A sum of squares for two coupled anharmonic coordinates

(a) A particle in two dimensions has H = −∇² + V with V = 2x⁴ + 2xy + y²/4 (ħ²/2m = 1). E₀ is its lowest energy. Enclose E₀ between a sum of squares and a Gaussian.
(b) As in (a), with V = 2x⁴ + 2xy + 2y².
(c) As in (a), with V = 2x⁴ + 2xy + 4y².

Bounds are rounded outwards (lower ones down, upper ones up). Gaps and percentages come from the rounded numbers as printed.

(a) For any real vector field W, H = ΣAᵢ†Aᵢ + U with Aᵢ = ∂ᵢ + Wᵢ and U = V + div W − |W|². So E₀ ≥ min U.

W = (31x/16 + 7y/16, 7x/16 + 3y/16) has div W = 17/8 and |W|² = 505x²/128 + 119xy/64 + 29y²/128, so
  U = 2x⁴ − 505x²/128 + 9xy/64 + 3y²/128 + 17/8
    = 2(x² − 537/512)² + (1/4)(x + 9y/32)² + 15y²/4096 − 9841/131072
and E₀ ≥ −9841/131072 > −0.08.

Upper bound. Let ψ² be Gaussian with covariance C = [[α, κ], [κ, β]] and mean 0, so that its kinetic energy is tr C⁻¹/4. Here ⟨V⟩ = 6α² + 2κ + β/4. With α = 1/3, β = 11/3 and κ = −2/3, E₀ ≤ (33/28 + 3/28) + (2/3 − 4/3 + 11/12) = 43/28 < 1.54.

So −0.08 ≤ E₀ ≤ 1.54, a gap of 49% of the zero-point energy (3.34). Numerically (uncertified) E₀ ≈ 1.338. On the same scale the lower bound misses it by 42%, and the upper by 6.0%.

(b) W = (x, y) has div W = 2 and |W|² = x² + y², so
  U = 2x⁴ − x² + 2xy + y² + 2
    = 2(x² − 1/2)² + (x + y)² + 3/2
and E₀ ≥ 3/2 = 1.5.

W = (23x/20 + 2y/5, 2x/5 + 27y/20) has div W = 5/2 and |W|² = 593x²/400 + 2xy + 793y²/400, so
  U = 2x⁴ − 593x²/400 + 7y²/400 + 5/2
    = 2(x² − 25/64)² + 2x²/25 + 7y²/400 + 4495/2048
and E₀ ≥ 4495/2048 > 2.194.

Upper bound. Here ⟨V⟩ = 6α² + 2κ + 2β. With α = 3/10, β = 2/5 and κ = −2/25, E₀ ≤ (125/142 + 375/568) + (27/50 − 4/25 + 4/5) = 38631/14200 < 2.721.

So 2.194 ≤ E₀ ≤ 2.721, a gap of 19% of the zero-point energy (2.71). Numerically (uncertified) E₀ ≈ 2.6829. On the same scale the lower bounds 1.500 and 2.194 miss it by 44% and 18%, and the upper by 1.4%.

(c) W = (3x/2, 3y/2) has div W = 3 and |W|² = 9x²/4 + 9y²/4, so
  U = 2x⁴ − 9x²/4 + 2xy + 7y²/4 + 3
    = 2(x² − 35/48)² + (2/3)(x + 3y/2)² + y²/4 + 2231/1152
and E₀ ≥ 2231/1152 > 1.93.

W = (x, 3y/2) has div W = 5/2 and |W|² = x² + 9y²/4, so
  U = 2x⁴ − x² + 2xy + 7y²/4 + 5/2
    = 2(x² − 11/28)² + (4/7)(x + 7y/4)² + 859/392
and E₀ ≥ 859/392 > 2.19.

W = (13x/10 + 3y/10, 3x/10 + 39y/20) has div W = 13/4 and |W|² = 89x²/50 + 39xy/20 + 1557y²/400, so
  U = 2x⁴ − 89x²/50 + xy/20 + 43y²/400 + 13/4
    = 2(x² − 9/20)² + (1/50)(x + 5y/4)² + 61y²/800 + 569/200
and E₀ ≥ 569/200 > 2.84.

Upper bound. Here ⟨V⟩ = 6α² + 2κ + 4β. With α = 1/4, β = 1/4 and κ = −1/20, E₀ ≤ (25/24 + 25/24) + (3/8 − 1/10 + 1) = 403/120 < 3.36.

So 2.84 ≤ E₀ ≤ 3.36, a gap of 16% of the zero-point energy (3.30). Numerically (uncertified) E₀ ≈ 3.297. On the same scale the lower bounds 1.93, 2.19 and 2.84 miss it by 41%, 34% and 14%, and the upper by 1.9%.